Binary alloy on the lattice of corner-sharing octahedra, with V₁, V₂ and V₂′

The infinite lattice of corner-sharing octahedra consists of the integer points (x, y, z) with exactly one odd coordinate, with metric R² = x² + y² + z². Each site has an occupation n = 0 or 1, and H = Σ V nᵢnⱼ, counting each pair once, with couplings labelled by symmetry class. A solute atom has n = 1, and a host atom n = 0.

class | R² | example | pairs per site
1 | 2 | (1,0,0) to (0,1,0) | 4
2 | 4 | (0,1,0) to (2,1,0), ends share 2 class-1 neighbours | 2
2′ | 4 | (−1,0,0) to (1,0,0), ends share 4 class-1 neighbours | 1

Bound the least energy per site E₀ at each concentration θ from 0 to 1/2, for (V₁, V₂, V₂′) = (10, 4, 5), (8, −4, 1), (5, 1, −1), (3, 1, 2) and (4, 3, 3).

With spatial averages θ = ⟨n⟩ and P = ⟨nᵢnⱼ⟩, the energy per site is E = 4V₁P₁ + 2V₂P₂ + V₂′P₂′. An inequality that holds in every state of a small cluster can be averaged over all the cluster's symmetry images. That makes it a linear constraint on these moments in any configuration, periodic or not. Below, a, b, c, … are the values on a cluster's sites, in order, and brackets give the classes of their pairs. Coexisting domains of two structures attain the chord between their points (θ, E). Kanamori's method proves a chord to be E₀ by writing E minus the chord as a sum of nonnegative terms.

For (10, 4, 5), E = 40P₁ + 8P₂ + 5P₂′. A search of periodic cells suggests these structures, with moments (θ, P₁, P₂, P₂′):
I: the pure host; (0, 0, 0, 0); E = 0
II: solute atoms only at (1,0,0), with periods (2,2,0), (2,0,2), (0,2,2) (6-site cell, space group I4/mmm); (1/6, 0, 0, 0); E = 0
III: solute atoms only at (0,0,−1), (2,1,0), (0,3,0), (0,0,1), (1,2,2), (3,2,2), with periods (4,0,0), (2,4,0), (2,0,4) (24-site cell, space group I4/mcm); (1/4, 0, 0, 1/6); E = 5/6
IV: solute atoms only where 2x + z ≡ 0 mod 4 (6-site cell, space group P4₂/mmc); (1/3, 0, 1/6, 1/3); E = 3
V: solute atoms only at (0,1,0), (1,2,0), (0,0,1), (1,2,2), (0,3,2), (0,0,3), with periods (2,0,2), (2,0,−2), (0,4,0) (12-site cell, space group P4₂/nnm); (1/2, 1/6, 1/6, 1/3); E = 29/3

Chord I–II is exact, as E = 40P₁ + 8P₂ + 5P₂′ ≥ 0.
On the regular octahedron a (0,0,−1), b (0,−1,0), c (−1,0,0), d (1,0,0), e (0,1,0), f (0,0,1) [ab, ac, ad, ae, bc, bd, bf, ce, cf, de, df, ef in class 1; af, be, cd in 2′], the integer N = a+b+c+d+e+f has ⟨N⟩ = 6θ and ⟨N²⟩ = 6θ + 24P₁ + 6P₂′, so (N−1)(N−2) ≥ 0 gives L₁ = 1 − 6θ + 12P₁ + 3P₂′ ≥ 0.
Chord II–III is exact, as E − (10θ − 5/3) = (5/3)L₁ + 20P₁ + 8P₂ ≥ 0.
On the square a (1,0,0), b (0,1,0), c (2,1,0), d (1,2,0) [ab, ac, bd, cd in 1; ad, bc in 2], N = a+b+c+d has ⟨N⟩ = 4θ and ⟨N²⟩ = 4θ + 8P₁ + 4P₂, so (N−1)(N−2) ≥ 0 gives L₂ = 1 − 4θ + 4P₁ + 2P₂ ≥ 0.
Chord III–IV is exact, as E − (26θ − 17/3) = (5/3)L₁ + 4L₂ + 4P₁ ≥ 0.
On (1,0,0), (0,1,0), (0,0,1) [all pairs in class 1], (a+b+c−1)(a+b+c−2) ≥ 0 gives L₃ = 1 − 3θ + 3P₁ ≥ 0.
On the sites of L₁, N = a+b+c+d+e+f has ⟨N⟩ = 6θ and ⟨N²⟩ = 6θ + 24P₁ + 6P₂′, so (N−2)(N−3) ≥ 0 gives L₄ = 1 − 4θ + 4P₁ + P₂′ ≥ 0.
Chord IV–V is exact, as E − (40θ − 31/3) = 4L₂ + (4/3)L₃ + 5L₄ ≥ 0.

The formation energies E − 53θ are −53/6 (II), −149/12 (III), −44/3 (IV) and −101/6 (V). A linear program at fixed θ also bounds E₀, starting from the range that the one-site moment leaves each term alone (Fréchet's inequalities). The table gives its bound at the θ of II, III, IV and V as larger clusters are admitted, and the worst gap there, relative to the 43/12 by which V beats a random arrangement with the same θ, which has E = 53/4.

θ | 1/6 | 1/4 | 1/3 | 1/2 | gap
each term alone (Fréchet) | 0 | 0 | 0 | 0 | 270%
plus L on ≤ 3 sites | 0 | 0 | 0 | 20/3 | 84%
plus L on ≤ 4 sites | 0 | 0 | 4/3 | 8 | 47%
plus L on ≤ 6 sites | 0 | 5/6 | 3 | 29/3 | 0

For (8, −4, 1), E = 32P₁ − 8P₂ + P₂′. The candidates are:
I: θ = 0, E = 0
VI: solute atoms only where z ≡ 1 mod 4 (6-site cell, space group P4/mmm); (1/6, 0, 1/6, 0); E = −4/3
VII: solute atoms only where z ≡ 1 mod 2 (3-site cell, space group P4/mmm); (1/3, 0, 1/3, 1/3); E = −7/3
VIII: solute atoms only at (0,1,0), (0,0,1), (0,1,2), with periods (2,0,0), (0,2,0), (0,0,4) (6-site cell, space group Pmmm); (1/2, 1/6, 1/2, 1/3); E = 5/3

On (0,1,0), (2,1,0) [in class 2], L₅ = ⟨b(1−a)⟩ = θ − P₂ ≥ 0.
Chord I–VI is exact, as E + 8θ = 8L₅ + 32P₁ + P₂′ ≥ 0.
Chord VI–VII is exact, as E − (−6θ − 1/3) = (1/3)L₁ + 8L₅ + 28P₁ ≥ 0.
Chord VII–VIII is exact, as E − (24θ − 31/3) = (28/3)L₃ + L₄ + 8L₅ ≥ 0.
The formation energies E − 25θ are −11/2 (VI), −32/3 (VII) and −65/6 (VIII).

For (5, 1, −1), E = 20P₁ + 2P₂ − P₂′. The candidates are:
I: θ = 0, E = 0
IX: solute atoms only at (2,1,0), (2,3,0), (0,0,1), (1,2,2), (3,2,2), (0,0,3), with periods (4,0,0), (0,4,0), (0,0,4) (24-site cell, space group Pm-3n); (1/4, 0, 0, 1/4); E = −1/4
IV: θ = 1/3, E = 0
X: solute atoms only at (0,1,0), (1,2,0), (0,3,0), (0,0,1), (1,2,2), (0,0,3), with periods (2,0,2), (2,0,−2), (0,4,0) (12-site cell, space group P4₂/mcm); (1/2, 1/6, 1/6, 1/2); E = 19/6

On (−1,0,0), (1,0,0) [in class 2′], L₆ = ⟨b(1−a)⟩ = θ − P₂′ ≥ 0.
Chord I–IX is exact, as E + θ = L₆ + 20P₁ + 2P₂ ≥ 0.
Chord IX–IV is exact, as E − (3θ − 1) = L₂ + L₆ + 16P₁ ≥ 0.
Chord IV–X is exact, as E − (19θ − 19/3) = L₂ + (16/3)L₃ + L₆ ≥ 0.
The formation energies E − 21θ are −11/2 (IX), −7 (IV) and −22/3 (X). At θ = 1/3 the linear program's bound, with Fréchet's inequalities always kept, drops from 0 to −1/3 without L₂. No other single L matters there.

For (3, 1, 2), E = 12P₁ + 2P₂ + 2P₂′. The candidates are:
I: θ = 0, E = 0
II: θ = 1/6, E = 0
III: θ = 1/4, E = 1/3
IV: θ = 1/3, E = 1
XI: solute atoms only where x − y + z ≡ 1 mod 4 (6-site cell, space group R-3m); (1/2, 1/4, 0, 0); E = 3

Chord I–II is exact, as E = 12P₁ + 2P₂ + 2P₂′ ≥ 0.
Chord II–III is exact, as E − (4θ − 2/3) = (2/3)L₁ + 4P₁ + 2P₂ ≥ 0.
Chord III–IV is exact, as E − (8θ − 5/3) = (2/3)L₁ + L₂ ≥ 0.
Chord IV–XI is exact, as E − (12θ − 3) = L₂ + 2L₄ ≥ 0.
The formation energies E − 16θ are −8/3 (II), −11/3 (III), −13/3 (IV) and −5 (XI). At θ = 1/2 the linear program's bound drops from 3 to 8/3 without L₂ and 7/3 without L₄. No other single L matters there.

For (4, 3, 3), E = 16P₁ + 6P₂ + 3P₂′. The candidates are:
I: θ = 0, E = 0
II: θ = 1/6, E = 0
III: θ = 1/4, E = 1/2
XII: solute atoms only at (0,0,1), (0,1,2), with periods (2,2,0), (2,0,2), (0,2,2) (6-site cell, space group Imma); (1/3, 1/12, 0, 0); E = 4/3
XI: θ = 1/2, E = 4

Chord I–II is exact, as E = 16P₁ + 6P₂ + 3P₂′ ≥ 0.
Chord II–III is exact, as E − (6θ − 1) = L₁ + 4P₁ + 6P₂ ≥ 0.
Chord III–XII is exact, as E − (10θ − 2) = L₁ + L₂ + 4P₂ ≥ 0.
Chord XII–XI is exact, as E − (16θ − 4) = L₂ + 3L₄ + 4P₂ ≥ 0.
The formation energies E − 25θ are −25/6 (II), −23/4 (III), −7 (XII) and −17/2 (XI). At θ = 1/2 the linear program's bound drops from 4 to 11/3 without L₂ and 11/3 without L₄. No other single L matters there.

The searches whose results were kept took 0.02 s, with candidate clusters and inequalities already listed.